A quantum dot of 24 unit cubes in four layers

Layer 1:
· · · · ·
· · · · ·
· · · · ·
A · · · ·

Layer 2:
· · · · ·
· · · · ·
· B C · ·
D E F · ·

Layer 3:
· · · · ·
· · · · ·
· G H I J
· K L M ·

Layer 4:
· · · N ·
· · O P Q
· R S T U
· V W X ·

Layers are stacked along z, with x to the right and y up the page. Bound the lowest eigenvalue λ of the continuum −∇² in the union of A to X, with ψ = 0 on its surface. Where is the coarse lower bound's slack?

Bounds are rounded outwards (lower ones down, upper ones up). Gaps come from the printed bounds.

Enlarging the dot lowers λ, so the enclosing 5×4×4 box gives λ ≥ π²(1/25 + 1/16 + 1/16) ≥ 1.628. The ball of the same volume 24, with a radius just under 1.7895, lies lower too (Faber–Krahn), so λ ≥ π²/1.7895² ≥ 3.082. Along a wall-to-wall chord of length ℓ, the kinetic energy is at least π²/ℓ² per unit probability. Summed over the axis-parallel chords through a point, 1/ℓ² is 1/16 + 1/9 + 1/9 = 41/144 in S; 1/9 + 1/9 + 1/9 = 1/3 in W; 1/16 + 1/16 + 1/4 = 3/8 in T; 1/16 + 1/9 + 1/4 = 61/144 in G, H, R and X; 1/9 + 1/9 + 1/4 = 17/36 in E, F, K, L and V; 1/16 + 1/4 + 1/4 = 9/16 in I and U; and no less in A, B, C, D, J, M, N, O, P and Q. So λ ≥ 41π²/144 ≥ 2.810.

A plane section, which costs at least its own lowest level (certified separately), can replace two of the chords. Each cube then pays for its section and for the chord normal to it.

normal | sections and their lower bounds | a cheapest cube | λ ≥
x | CFHLOSW 3.47; BEGKRV 3.56; IMNPTX 4.69; JQU 9.58; AD 12.33 | H: 3.47 + π²/16 | 4.08
y | BCGHIJRSTU 2.53; ADEFKLMVWX 2.68; OPQ 10.96; N 19.73 | T: 2.53 + π²/16 | 3.14
z | NOPQRSTUVWX 2.22; GHIJKLM 3.49; BCDEF 4.69; A 19.73 | R: 2.22 + π²/9 | 3.31

The inscribed 2×2×3 box BCEFGHKLRSVW gives λ ≤ 11π²/18 ≤ 6.032. A better trial state mixes the normalized ground states of four boxes, each extended by zero: u₁ on BCEFGHKLRSVW (2×2×3, level 6.032), u₂ on GHIKLMRSTVWX (3×2×2, level 6.032), u₃ on OPQSTU (3×2×1, level 13.44) and u₄ on OPSTWX (2×3×1, level 13.44). Where they overlap, (∫uᵢuⱼ, ∫∇uᵢ·∇uⱼ) is (0.656, 3.06) for u₁u₂; (0.0212, −0.103) for u₁u₃; (0.0923, −0.0253) for u₁u₄; (0.116, 0.0121) for u₂u₃; (0.394, 1.84) for u₂u₄; (0.656, 7.92) for u₃u₄. These are rounded to the safe side, and ψ = 10u₁ + 10u₂ + u₃ + u₄ has ∫ψ² ≥ 346.982 and ∫|∇ψ|² ≤ 1895.596, so λ ≤ 5.464.

Hersch's method gives each shared face its own number p, and adds p∫ψ² over that face to the energy on one side and −p∫ψ² on the other, which changes nothing in total. Each cube then separates into intervals with these Robin coefficients at their ends (∞ at walls), and λ is at least the lowest cube's level. The table gives each interval's two coefficients and its ground state, with rounded constants and coordinates measured within the cube, and adds up the exact levels, each rounded down.

cube | x ends: ground state | y | z | level ≥
A | (∞, ∞): sin(πx) | (∞, ∞): sin(πy) | (∞, −3.8): sinh(3.80z) | 9.86 + 9.86 − 14.42 = 5.30
B | (∞, −0.3): sin(1.35x) | (−0.2, ∞): sin(1.43(1−y)) | (∞, −0.6): sin(1.05z) | 1.82 + 2.05 + 1.10 = 4.97
C | (0.3, ∞): sin(1.74(1−x)) | (0, ∞): cos(πy/2) | (∞, −1.2): sinh(0.790z) | 3.03 + 2.46 − 0.63 = 4.86
D | (∞, −3.4): sinh(3.39x) | (∞, ∞): sin(πy) | (3.8, ∞): sin(2.55(1−z)) | −11.51 + 9.86 + 6.50 = 4.85
E | (3.4, −0.5): sin(0.773x + 0.22) | (∞, 0.2): sin(1.69y) | (∞, −0.5): sin(1.17z) | 0.59 + 2.85 + 1.35 = 4.79
F | (0.5, ∞): sin(1.84(1−x)) | (∞, 0): sin(πy/2) | (∞, −1.3): sinh(0.978z) | 3.37 + 2.46 − 0.96 = 4.87
G | (∞, −0.5): sin(1.17x) | (0, ∞): cos(πy/2) | (0.6, 0.5): cos(1.00z − 0.54) | 1.35 + 2.46 + 1.00 = 4.81
H | (0.5, 0.9): cos(1.11x − 0.42) | (0.1, ∞): sin(1.63(1−y)) | (1.2, 0.1): cos(0.985z − 0.88) | 1.22 + 2.66 + 0.96 = 4.84
I | (−0.9, 2.4): sinh(0.666(1−x) + 0.29) | (0.3, ∞): sin(1.74(1−y)) | (∞, −0.1): sin(1.50z) | −0.45 + 3.03 + 2.26 = 4.84
J | (−2.4, ∞): sinh(2.36(1−x)) | (∞, ∞): sin(πy) | (∞, −0.7): sin(0.921z) | −5.56 + 9.86 + 0.84 = 5.14
K | (∞, −0.4): sin(1.26x) | (∞, 0): sin(πy/2) | (0.5, 0.4): cos(0.914z − 0.50) | 1.59 + 2.46 + 0.83 = 4.88
L | (0.4, 1): cos(1.09x − 0.35) | (∞, −0.1): sin(1.50y) | (1.3, 0.4): cos(1.17z − 0.84) | 1.19 + 2.26 + 1.36 = 4.81
M | (−1, ∞): (1−x) | (∞, −0.3): sin(1.35y) | (∞, 0.3): sin(1.74z) | 1.82 + 3.03 = 4.85
N | (∞, ∞): sin(πx) | (−3.8, ∞): sinh(3.80(1−y)) | (∞, ∞): sin(πz) | 9.86 − 14.42 + 9.86 = 5.30
O | (∞, 0.5): sin(1.84x) | (−2.9, ∞): sinh(2.88(1−y)) | (∞, ∞): sin(πz) | 3.37 − 8.31 + 9.86 = 4.92
P | (−0.5, 1.1): sin(0.204(1−x) + 0.18) | (−2.2, 3.8): sinh(2.19(1−y) + 0.65) | (∞, ∞): sin(πz) | 0.04 − 4.78 + 9.86 = 5.12
Q | (−1.1, ∞): sinh(0.553(1−x)) | (−2.2, ∞): sinh(2.14(1−y)) | (∞, ∞): sin(πz) | −0.31 − 4.58 + 9.86 = 4.97
R | (∞, −0.7): sin(0.921x) | (0.1, ∞): sin(1.63(1−y)) | (−0.5, ∞): sin(1.17(1−z)) | 0.84 + 2.66 + 1.35 = 4.85
S | (0.7, 0.4): cos(0.995x − 0.61) | (0.1, 2.9): sin(1.25(1−y) + 0.41) | (−0.1, ∞): sin(1.50(1−z)) | 0.99 + 1.55 + 2.26 = 4.80
T | (−0.4, 2.1): sin(0.736(1−x) + 0.34) | (0.3, 2.2): sin(1.28(1−y) + 0.53) | (0.1, ∞): sin(1.63(1−z)) | 0.54 + 1.62 + 2.66 = 4.82
U | (−2.1, ∞): sinh(2.03(1−x)) | (∞, 2.2): sin(2.33y) | (0.7, ∞): sin(1.92(1−z)) | −4.12 + 5.41 + 3.68 = 4.97
V | (∞, −0.6): sin(1.05x) | (∞, −0.1): sin(1.50y) | (−0.4, ∞): sin(1.26(1−z)) | 1.10 + 2.26 + 1.59 = 4.95
W | (0.6, 0.5): cos(1.00x − 0.54) | (∞, −0.1): sin(1.50y) | (−0.4, ∞): sin(1.26(1−z)) | 1.00 + 2.26 + 1.59 = 4.85
X | (−0.5, ∞): sin(1.17(1−x)) | (∞, −0.3): sin(1.35y) | (−0.3, ∞): sin(1.35(1−z)) | 1.35 + 1.82 + 1.82 = 4.99

Hence λ ≥ 4.79, set by E, which beats the planes' 4.08. Subdividing tightens this. Each row below uses the optimal p on its grid for the lower bound, and Rayleigh–Ritz with piecewise triquadratic functions for the upper one. Graded parts grow as 1:3:5 from both ends.

parts per side | numbers p | functions | lower | upper | gap/upper | time
1 | 39 | 85 | 4.86 | 5.14 | 5.4% | 20 ms
2 equal | 444 | 1059 | 4.95 | 5.09 | 2.8% | 0.1 s
4 equal | 4080 | 10279 | 5.012 | 5.075 | 1.2% | 1.6 s
4 graded | 4080 | 10279 | 5.026 | 5.071 | 0.89% | 1.5 s
6 graded | 14364 | 36875 | 5.045 | 5.069 | 0.47% | 19 s

With undivided cubes, the best p makes all 24 levels equal, and their Lagrange multipliers act as probabilities. On the best trial state the 24 inequalities have a total slack of 5.069 − 4.86 ≈ 0.21. The shares, uncertified, are:

cube | multiplier | trial probability | slack
H | 18.0% | 18.1% | 20.7%
L | 16.9% | 17.2% | 18.9%
S | 10.6% | 10.4% | 19.9%
W | 7.6% | 8.7% | 0.7%
G | 7.0% | 7.9% | 0.5%
K | 6.9% | 7.8% | 1.0%
I | 4.8% | 3.9% | 7.1%
T | 5.3% | 3.9% | 12.0%
R | 2.7% | 3.3% | 0.7%
M | 3.6% | 3.2% | 3.0%
V | 2.5% | 3.1% | <0.1%
C | 2.7% | 2.7% | 2.6%
F | 2.7% | 2.6% | 2.6%
X | 2.8% | 2.6% | 0.8%
E | 2.4% | 2.1% | 3.8%
B | 2.1% | 2.0% | 0.3%
O | 0.4% | 0.2% | 2.4%
P | 0.4% | 0.1% | 0.9%
U | 0.3% | 0.1% | 1.0%
D | 0.1% | <0.1% | 0.6%
the other four together | 0.2% | 0.1% | 0.5%